Keeping one direction of a positive remainder for a three-term power-law potential in three dimensions

(a) A particle in three dimensions has H = −∇² + V with V = 2r³ − 4/r + 2/r² (ħ²/2m = 1). E₀ is its lowest energy. Compare V with a solvable potential, then improve that bound by the Cauchy–Schwarz inequality.
(b) A particle in three dimensions has H = −∇² + V with V = 2r³ − 4/r + 4/r² (ħ²/2m = 1). E₀ is its lowest energy with angular momentum ℓ = 1. The rest is as in (a).
(c) A particle in three dimensions has H = −∇² + V with V = 2r³ − 4/r + 6/r² (ħ²/2m = 1). E₀ is its lowest energy with angular momentum ℓ = 2. The rest is as in (a).

Bounds are rounded outwards (lower ones down, upper ones up). Percentages come from the rounded numbers as printed.

(a) The ground state has no node, so work among radial states. Here ∇²ψ = ψ″ + 2ψ′/r, with weight r².

With the Kratzer potential V₀ = 2/r² − 12/r, H₀ has levels eₙ = −36/(n + 2)². It has φ = r e^(−3r) at energy e₀ = −9 and a gap Δ = 5 above it. The remainder P = V − V₀ − 59/6 is nonnegative,
  r(V − V₀ − 59/6) = 2r⁴ − 59r/6 + 8 = r(r − 1)²(2r + 4) + 6(r − 83/72)² + 23/864 ≥ 0
and dropping it gives E₀ ≥ −9 + 59/6 = 5/6.

Keep instead P ≥ |Pφ⟩⟨Pφ|/⟨P⟩ and H₀ ≥ e₀ + Δ(1 − |φ⟩⟨φ|). Their sum exceeds e₀ by at least the lower eigenvalue δ of a 2 × 2 matrix on the span of φ and Pφ, with trace Δ + ⟨P²⟩/⟨P⟩ and determinant Δ⟨P⟩. Averaging over the normalized φ², ⟨rⁿ⁺¹⟩/⟨rⁿ⟩ = (n + 5)/6, so ⟨1/r²⟩ = 3, ⟨1/r⟩ = 3/2, ⟨r²⟩ = 5/6, ⟨r³⟩ = 35/36 and ⟨r⁶⟩ = 175/54. Then
  ⟨P⟩ = ⟨2r³ − 59/6 + 8/r⟩ = 35/18 − 59/6 + 12 = 37/9
  ⟨P²⟩ = ⟨4r⁶ − 118r³/3 + 32r² + 3481/36 − 472/(3r) + 64/r²⟩ = 350/27 − 2065/54 + 80/3 + 3481/36 − 236 + 192 = 649/12
  trace = 5 + (649/12)/(37/9) = 2687/148 and determinant = 185/9
so E₀ ≥ 5/6 + δ = 5/6 + 2687/296 − √((2687/296)² − 185/9) > 2.04. From above, φ itself gives E₀ ≤ 5/6 + 37/9 = 89/18 < 4.95.

The state ψ = r e^(−a²r²/2) has ⟨rⁿ⁺²⟩/⟨rⁿ⟩ = (n + 5)/(2a²) and ⟨r⟩ = 8/(3√π·a), and kinetic energy 7a²/6. So ⟨H⟩ = 7a²/6 + 16/(√π·a³) − 16a/(3√π) + 4a²/3, which has a minimum near a = 1.55, and a = 3/2 gives E₀ ≤ 21/8 + 128/(27√π) − 8/√π + 3 = 45/8 − 88/(27√π) < 3.79.

So 2.04 ≤ E₀ ≤ 3.79, a gap of 37% of the zero-point energy (4.69). Numerically (uncertified) E₀ ≈ 3.735. On the same scale the lower bounds 0.83 and 2.04 miss it by 62% and 36%, and the upper bounds 4.95 and 3.79 by 26% and 1.2%. The projection recovers 42% of what dropping P lost.

(b) Writing ψ = rYf(r), with Y a spherical harmonic, makes f a radial function in 5 dimensions, with ∇²f = f″ + 4f′/r and weight r⁴.

With the Kratzer potential V₀ = 4/r² − 18/r, H₀ has levels eₙ = −81/(n + 3)². It has φ = r e^(−3r) at energy e₀ = −9 and a gap Δ = 63/16 above it. The remainder P = V − V₀ − 14 is nonnegative,
  r(V − V₀ − 14) = 2r⁴ − 14r + 14 = r(r − 1)²(2r + 4) + 6(r − 3/2)² + 1/2 ≥ 0
and dropping it gives E₀ ≥ −9 + 14 = 5.

Averaging over the normalized φ², ⟨rⁿ⁺¹⟩/⟨rⁿ⟩ = (n + 7)/6, so ⟨1/r²⟩ = 6/5, ⟨1/r⟩ = 1, ⟨r²⟩ = 14/9, ⟨r³⟩ = 7/3 and ⟨r⁶⟩ = 385/27. Then
  ⟨P⟩ = ⟨2r³ − 14 + 14/r⟩ = 14/3 − 14 + 14 = 14/3
  ⟨P²⟩ = ⟨4r⁶ − 56r³ + 56r² + 196 − 392/r + 196/r²⟩ = 1540/27 − 392/3 + 784/9 + 196 − 392 + 1176/5 = 7112/135
  trace = 63/16 + (7112/135)/(14/3) = 10963/720 and determinant = 147/8
so E₀ ≥ 5 + δ = 5 + 10963/1440 − √((10963/1440)² − 147/8) > 6.321. From above, φ itself gives E₀ ≤ 5 + 14/3 = 29/3 < 9.667.

The state f = r e^(−a²r²/2) has ⟨rⁿ⁺²⟩/⟨rⁿ⟩ = (n + 7)/(2a²) and ⟨r⟩ = 16/(5√π·a), and kinetic energy 19a²/10. So ⟨H⟩ = 19a²/10 + 128/(5√π·a³) − 64a/(15√π) + 8a²/5, which has a minimum near a = 1.52, and a = 3/2 gives E₀ ≤ 171/40 + 1024/(135√π) − 32/(5√π) + 18/5 = 63/8 + 32/(27√π) < 8.544.

So 6.321 ≤ E₀ ≤ 8.544, a gap of 34% of the height above the bottom of the well (6.60). Numerically (uncertified) E₀ ≈ 8.5358. On the same scale the lower bounds 5.000 and 6.321 miss it by 54% and 34%, and the upper bounds 9.667 and 8.544 by 17% and 0.12%. The projection recovers 37% of what dropping P lost. Temple's inequality can't use this φ and this gap, because ⟨P⟩ ≥ Δ.

(c) Writing ψ = r²Yf(r), with Y a spherical harmonic, makes f a radial function in 7 dimensions, with ∇²f = f″ + 6f′/r and weight r⁶.

With the Kratzer potential V₀ = 6/r² − 24/r, H₀ has levels eₙ = −144/(n + 4)². It has φ = r e^(−3r) at energy e₀ = −9 and a gap Δ = 81/25 above it. The remainder P = V − V₀ − 19 is nonnegative,
  r(V − V₀ − 19) = 2r⁴ − 19r + 20 = r(r − 3/2)²(2r + 6) + (27/2)(r − 65/54)² + 95/216 ≥ 0
and dropping it gives E₀ ≥ −9 + 19 = 10.

Averaging over the normalized φ², ⟨rⁿ⁺¹⟩/⟨rⁿ⟩ = (n + 9)/6, so ⟨1/r²⟩ = 9/14, ⟨1/r⟩ = 3/4, ⟨r²⟩ = 5/2, ⟨r³⟩ = 55/12 and ⟨r⁶⟩ = 5005/108. Then
  ⟨P⟩ = ⟨2r³ − 19 + 20/r⟩ = 55/6 − 19 + 15 = 31/6
  ⟨P²⟩ = ⟨4r⁶ − 76r³ + 80r² + 361 − 760/r + 400/r²⟩ = 5005/27 − 1045/3 + 200 + 361 − 570 + 1800/7 = 16099/189
  trace = 81/25 + (16099/189)/(31/6) = 963143/48825 and determinant = 837/50
so E₀ ≥ 10 + δ = 10 + 963143/97650 − √((963143/97650)² − 837/50) > 10.888. From above, φ itself gives E₀ ≤ 10 + 31/6 = 91/6 < 15.167.

The state f = r e^(−a²r²/2) has ⟨rⁿ⁺²⟩/⟨rⁿ⟩ = (n + 9)/(2a²) and ⟨r⟩ = 128/(35√π·a), and kinetic energy 39a²/14. So ⟨H⟩ = 39a²/14 + 256/(7√π·a³) − 128a/(35√π) + 12a²/7, which has a minimum near a = 1.52, and a = 3/2 gives E₀ ≤ 351/56 + 2048/(189√π) − 192/(35√π) + 27/7 < 13.144.

So 10.888 ≤ E₀ ≤ 13.144, a gap of 25% of the height above the bottom of the well (9.18). Numerically (uncertified) E₀ ≈ 13.1308. On the same scale the lower bounds 10.000 and 10.888 miss it by 34% and 24%, and the upper bounds 15.167 and 13.144 by 22% and 0.14%. The projection recovers 28% of what dropping P lost. Temple's inequality can't use this φ and this gap, because ⟨P⟩ ≥ Δ.